How much charge puts MgH¹²⁺'s 3dδ level at −7.03125?

An electron in ℝ³ has H = −½Δ − λ(12/r_A + 1/r_B) in atomic units, with A and B fixed 0.4 apart. 3dδ is the lowest level with axial angular momentum 2. We enclose the coupling λ at which its energy is −7.03125.

Bounds are rounded outwards (lower ones down, upper ones up), and the denominator ⟨P·WP⟩ is rounded down. Gaps come from the printed bounds.

Put ξ = (r_A+r_B)/0.4, η = (r_B−r_A)/0.4 and ψ = (x+iy)²e^(−0.75ξ)P(ξ,η), with AB along z. Times 2r_Ar_B, the equation becomes LP = λWP, with W = 5.2ξ + 4.4η ≥ 0.8 and
LP = −(ξ²−1)(P_ξξ − 1.5P_ξ) − 6ξ(P_ξ − 0.75P) − (1−η²)(P_ηη − 0.5625P) + 6ηP_η.
L is symmetric for the weight [(ξ²−1)(1−η²)]²e^(−1.5ξ), under which ξ and η are independent, with ⟨ξ⟩ = 145/39, ⟨ξ²⟩ = 619/39, ⟨η²⟩ = 1/7, ⟨η⁴⟩ = 1/21, ⟨η⁶⟩ = 5/231, ⟨η⁸⟩ = 5/429 and ⟨η¹⁰⟩ = 1/143.

λ is the lowest eigenvalue of this problem, and Temple's bound needs a floor ρ under the second. The values of 1/λ are the eigenvalues of the attraction relative to −½Δ + 7.03125. For one charge Z they are (4/15)Z times 1/3 (once), 1/4, 1/5, …, from hydrogen's levels at m = 2. By Weyl's inequality, the sum's second is at most A's second plus B's first. So 1/λ₂ ≤ (16/5)(1/4) + (4/15)(1/3), and ρ = 9/8 will do. Adding the two top ones already gives λ ≥ 45/52.

L acts as
L(1) = 0.5625 + 4.5ξ − 0.5625η²,
L(η) = 6.5625η + 4.5ξη − 0.5625η³,
L(η²) = −2 + 14.5625η² + 4.5ξη² − 0.5625η⁴,
L(η³) = −6η + 24.5625η³ + 4.5ξη³ − 0.5625η⁵,
so P = 19 + 12η + 4η² + η³ has LP = 2.6875 + 85.5ξ + 72.75η + 54ξη + 47.5625η² + 18ξη² + 17.8125η³ + 4.5ξη³ − 2.25η⁴ − 0.5625η⁵ and WP = 98.8ξ + 83.6η + 62.4ξη + 52.8η² + 20.8ξη² + 17.6η³ + 5.2ξη³ + 4.4η⁴.
Then ⟨P·LP⟩/⟨P·WP⟩ ≈ 7106.6260/8149.5676, the mean, is between 0.872024 and 0.872025, so λ ≤ 0.872025. The residual f = LP − 0.87WP is
2.6875 − 0.456ξ + 0.018η − 0.288ξη + 1.6265η² − 0.096ξη² + 2.5005η³ − 0.024ξη³ − 6.078η⁴ − 0.5625η⁵.
Averaged over η, f² is about 7.153 − 2.528ξ + 0.2334ξ², and its exact coefficients give ⟨f²⟩ ≤ 1.46. The variance is at most ⟨f²/W⟩/⟨P·WP⟩, and W ≥ 0.8 puts that under 1.46/(0.8×8149.5676) ≤ 0.000224. Temple's bound, mean − variance/(ρ − mean), is λ ≥ 0.872024 − 0.000224/(9/8 − 0.872025) ≥ 0.87113.

Goerisch's device recovers what W ≥ 0.8 wastes: for any polynomial w, ⟨f²/W⟩ ≤ 2⟨fw⟩ − ⟨Ww²⟩ + ⟨(f−Ww)²⟩/0.8. From 1.83 at w = 0, the best w of degrees (0,1) in ξ and η gives 1.40 (λ ≥ 0.871344), (1,2) gives 0.437 (λ ≥ 0.871812), (1,4) gives 0.346 (λ ≥ 0.871856), (2,6) gives 0.177 (λ ≥ 0.871938) and (4,8) gives 0.119 (λ ≥ 0.871966).

At w = 0, dropping any term but the 19 from 19 + 12η + 4η² + η³ leaves [0.228, 0.890] without 12η, [0.808, 0.873] without 4η² and [0.8688, 0.8721] without η³.

Lehmann's method maximizes Temple's bound over all P of given degrees in ξ and η, still with ρ = 9/8. The small w has the same degrees as P, and the large w, which the gap refers to, one more in ξ and two more in η. Each row raises whichever degree turns out to help more.
degrees | λ ≥ (small w) | λ ≥ (large w) | λ ≤ | gap/λ | time
(0,0) | 0.284 | 0.839 | 0.891 | 6.0% | 2 ms
(0,1) | 0.8391 | 0.8692 | 0.8729 | 0.42% | 3 ms
(0,2) | 0.87012 | 0.87178 | 0.87204 | 0.030% | 4 ms
(1,2) | 0.87151 | 0.87190 | 0.87202 | 0.014% | 10 ms
(1,3) | 0.871899 | 0.871974 | 0.872004 | 0.0034% | 20 ms
(2,3) | 0.8719664 | 0.8719927 | 0.8720019 | 0.0011% | 40 ms
(3,3) | 0.8719824 | 0.8719978 | 0.8720017 | 0.00045% | 70 ms
(4,3) | 0.8719867 | 0.8719994 | 0.8720016 | 0.00025% | 0.1 s
(4,4) | 0.87199924 | 0.87200059 | 0.87200143 | 9.6×10⁻⁵% | 0.2 s

By scaling, charges 12 and 1 at the distance 0.4λ have the energy (−7.03125)/λ². By the virial theorem, distance times energy falls as they part, so MgH¹²⁺ at 0.4 has 3dδ below (−7.03125)/0.872002 ≤ −8.063.